Moment hierarchy for the spin-1 Heisenberg model on a modulated square lattice, J = (0.4, 1, −1, −1)

Spins 1 sit on an infinite square lattice with a periodic pattern of couplings. Its 2D cell has eight sites (A1, A2, B1, B2, C1, C2, D1, D2), and B2(0,−1) is B2 shifted by (0,−1) cells. Each cell's 16 bonds form four symmetry classes:
class 1, J₁ = 0.4: A1–B1, A1–B2(0,−1), A2–B1, A2–B2 (making chains)
class 2, J₂ = 1: C1–D1, C1–D2(−1,−1), C2–D1(1,0), C2–D2 (making chains)
class 3, J₃ = −1: B1–D1, B1–D2(−1,0), B2–D1(1,1), B2–D2 (making chains)
class 4, J₄ = −1: A1–C1, A1–C2, A2–C1(0,1), A2–C2 (making chains)
H = Σ J Sᵢ·Sⱼ counts each bond once, with ħ = 1. Bound the ground-state energy per site, e.

Bounds and proved ranges are rounded outwards (lower ends down, upper ends up), and a tiny safety margin can shift even round values. Gaps and percentages come from the printed numbers.

Let c₁, c₂, c₃, c₄ be the means of ⟨S·S⟩ over each class. Then e = 0.2 c₁ + 0.5 c₂ − 0.5 c₃ − 0.5 c₄. Adding angular momenta shows −c₃ ≥ −1 on a bond, −c₄ ≥ −1 on a bond, 2c₁ ≥ −3 on a two-arm star (A1, B1, B2(0,−1)) and 2c₂ ≥ −3 on a two-arm star (C1, D1, D2(−1,−1)). Multiplying by 0.5, 0.5, 0.1 and 0.25 and summing gives e ≥ −2.0500.

Any state bounds e from above. These repeat a unit along the given cell vectors, perhaps with commuting or disjoint gates on top, so that interval arithmetic can evaluate them on the infinite lattice.
optimized unit | repeated by | e ≤
eight unentangled spins | (1,0) (0,1) | −1.7 + 10⁻⁶
eight spins with 16 commuting gates exp(−iθSᶻSᶻ), one a bond, in local axes | (1,0) (0,1) | −1.7839
two 10-site, one 3-site and one 1-site cluster | (1,1) (1,−2) | −1.7744
one 8-site cluster joined by two 3-site and one 2-site gate | (1,0) (0,1) | −1.7978

The matrix ⟨P†Q⟩ over any list of operators is positive semidefinite in every state. A ground state averaged over symmetries keeps its energy, so entries can be equated under translations and 4 point operations, and many vanish or coincide by spin symmetries and time reversal. Optimizing over the remaining entries, or moments, is a semidefinite program, whose dual certificate is verified in interval arithmetic. Lists are centred on A1, B1, C1 and D1, with 1 included, and reach is the sum of an operator's sites' distances from the centre, in bonds. For example, with A1, B1, C1 as sites 0 to 2, the matrix's real part, summed over components, includes
P \ Q | S₀ | S₁ | S₂ | iS₀×S₁ | iS₀×S₂
S₀ | 2 | c₁ | c₄ | −c₁ | −c₄
S₁ | c₁ | 2 | ⟨S₁·S₂⟩ | c₁ | 0
S₂ | c₄ | ⟨S₁·S₂⟩ | 2 | 0 | c₄
iS₀×S₁ | −c₁ | c₁ | 0 | 4 − c₁ − ⟨(S₀·S₁)²⟩ | 2⟨S₁·S₂⟩ − Re⟨(S₀·S₁)(S₀·S₂)⟩
iS₀×S₂ | −c₄ | 0 | c₄ | 2⟨S₁·S₂⟩ − Re⟨(S₀·S₁)(S₀·S₂)⟩ | 4 − c₄ − ⟨(S₀·S₂)²⟩

rung | operators added (how many at each centre) | moments | e ≥ | relative gap to −1.7978 | uncertified c₁, c₂, c₃, c₄ | seconds
1 | Sᵢ to reach 1 (5+5+5+5) | 16 | −3.4001 | 89% | −2.00, −2.00, 2.00, 2.00 | <0.1
2 | Sᵢ to reach 3 (25+25+25+25) | 102 | −3.4001 | 89% | −2.00, −2.00, 2.00, 2.00 | <0.1
3 | Sᵢ·Sⱼ on bonds to reach 3 (16+16+16+16) | 210 | −3.4001 | 89% | −2.00, −2.00, 2.00, 2.00 | <0.1
4 | Sᵢ×Sⱼ on bonds to reach 3 (16+16+16+16) | 381 | −1.8777 | 4.4% | −1.29, −1.33, 0.96, 0.96 | 0.1
5 | rank-2 SᵢSⱼ on bonds to reach 3 (16+16+16+16) | 381 | −1.8777 | 4.4% | −1.29, −1.33, 0.96, 0.96 | 0.1
6 | products of spins two steps apart to reach 2 (42+42+42+42) | 1087 | −1.8482 | 2.8% | −1.24, −1.29, 0.96, 0.95 | 0.6
7 | three-spin products to reach 2 (24+24+24+24) | 1311 | −1.8448 | 2.6% | −1.24, −1.28, 0.96, 0.95 | 0.9
8 | Sᵢ to reach 5 (61+61+61+61); Sᵢ·Sⱼ on bonds to reach 7 (64+64+64+64); Sᵢ×Sⱼ on bonds to reach 5 (36+36+36+36); rank-2 SᵢSⱼ on bonds to reach 5 (36+36+36+36) | 4421 | −1.8326 | 1.9% | −1.22, −1.27, 0.96, 0.95 | 25
Rank 2 is the symmetric traceless part of the tensor product, and pairs two steps apart get all three products. Three-spin products live on connected triples, as Sᵢ(Sⱼ·Sₖ) and Sᵢ·(Sⱼ×Sₖ). The levels of a bond require −c₃ ≥ −1, but rungs 1, 2 and 3 have −2.00, −2.00 and −2.00. Rung 4 has −0.96.

Starting from rung 7's −1.8448, each group of operators is either dropped or extended by one shell, and the extensions' gains were used to choose rung 8:
operators | e ≥ if dropped | next reach (how many) | moments | e ≥ if extended
Sᵢ | −1.8857 | 4 (41+41+41+41) | 1961 | −1.8392
Sᵢ·Sⱼ on bonds | −1.8491 | 5 (36+36+36+36) | 1691 | −1.8444
Sᵢ×Sⱼ on bonds | −1.8746 | 5 (36+36+36+36) | 2071 | −1.8396
rank-2 SᵢSⱼ on bonds | −1.8448 | 5 (36+36+36+36) | 2451 | −1.8448
products of spins two steps apart | −1.8592 | not run | – | –
three-spin products | −1.8482 | 3 (72+72+72+72) | 2823 | −1.8420
Dropping Sᵢ costs most, 0.0409 or 87% of that rung's gap. Of the extensions that were run, that of Sᵢ gains most, 0.0056 or 12% of that rung's gap.

Rung 8 raises the −2.0500 worked out above to −1.8326, with a separate certificate that isn't printed. So −1.8326 ≤ e ≤ −1.7978, which is 0.0978 to 0.1326 below the unentangled state's −1.7. Quantum Monte Carlo on 800 sites at temperature 1/20 gives an uncertified −1.8136 ± 0.0004, 55% of the way from the lower bound to the upper. Minimizing and maximizing a mean under rung 7 and e ≤ −1.7978 bounds it too.
symmetry-averaged mean | rung 8, uncertified | best trial state | proved range
c₁ | −1.215 | −1.147 | −1.353 to −0.969
c₂ | −1.271 | −1.240 | −1.365 to −1.130
c₃ | 0.957 | 0.955 | not run
c₄ | 0.951 | 0.943 | ≥ 0.826
S·S on A1–A2 (2 steps) | 0.976 | not run | ≥ 0.635
S·S on A1–D1 (2 steps) | −1.033 | not run | −1.233 to −0.764
S·S on A1–B2 (3 steps) | −1.001 | not run | −1.441 to −0.493
S·S on A1–B1(1,0) (3 steps) | −1.023 | not run | not run
S·S on A1–A1(1,0) (4 steps) | 0.982 | not run | not run

At other values of the spin S, rung 7 and a state with commuting gates, its repeating unit and angles chosen afresh for each row, give these bounds, beside the rung's uncertified means, all divided by S²:
S | e/S² ≥ | e/S² ≤ | relative gap | c₁ | c₂ | c₃ | c₄ | S·S on A1–A2
1/2 | −2.0230 | −1.8865 | 7.2% | −1.56 | −1.62 | 0.90 | 0.90 | 0.95
3/2 | −1.7922 | −1.7542 | 2.2% | −1.15 | −1.18 | 0.97 | 0.97 | 0.99
2 | −1.7675 | −1.7400 | 1.6% | −1.11 | −1.13 | 0.98 | 0.98 | 0.99
5/2 | −1.7532 | −1.7317 | 1.2% | −1.08 | −1.10 | 0.99 | 0.98 | 0.99
3 | −1.7439 | −1.7263 | 1.0% | −1.07 | −1.09 | 0.99 | 0.99 | 1.00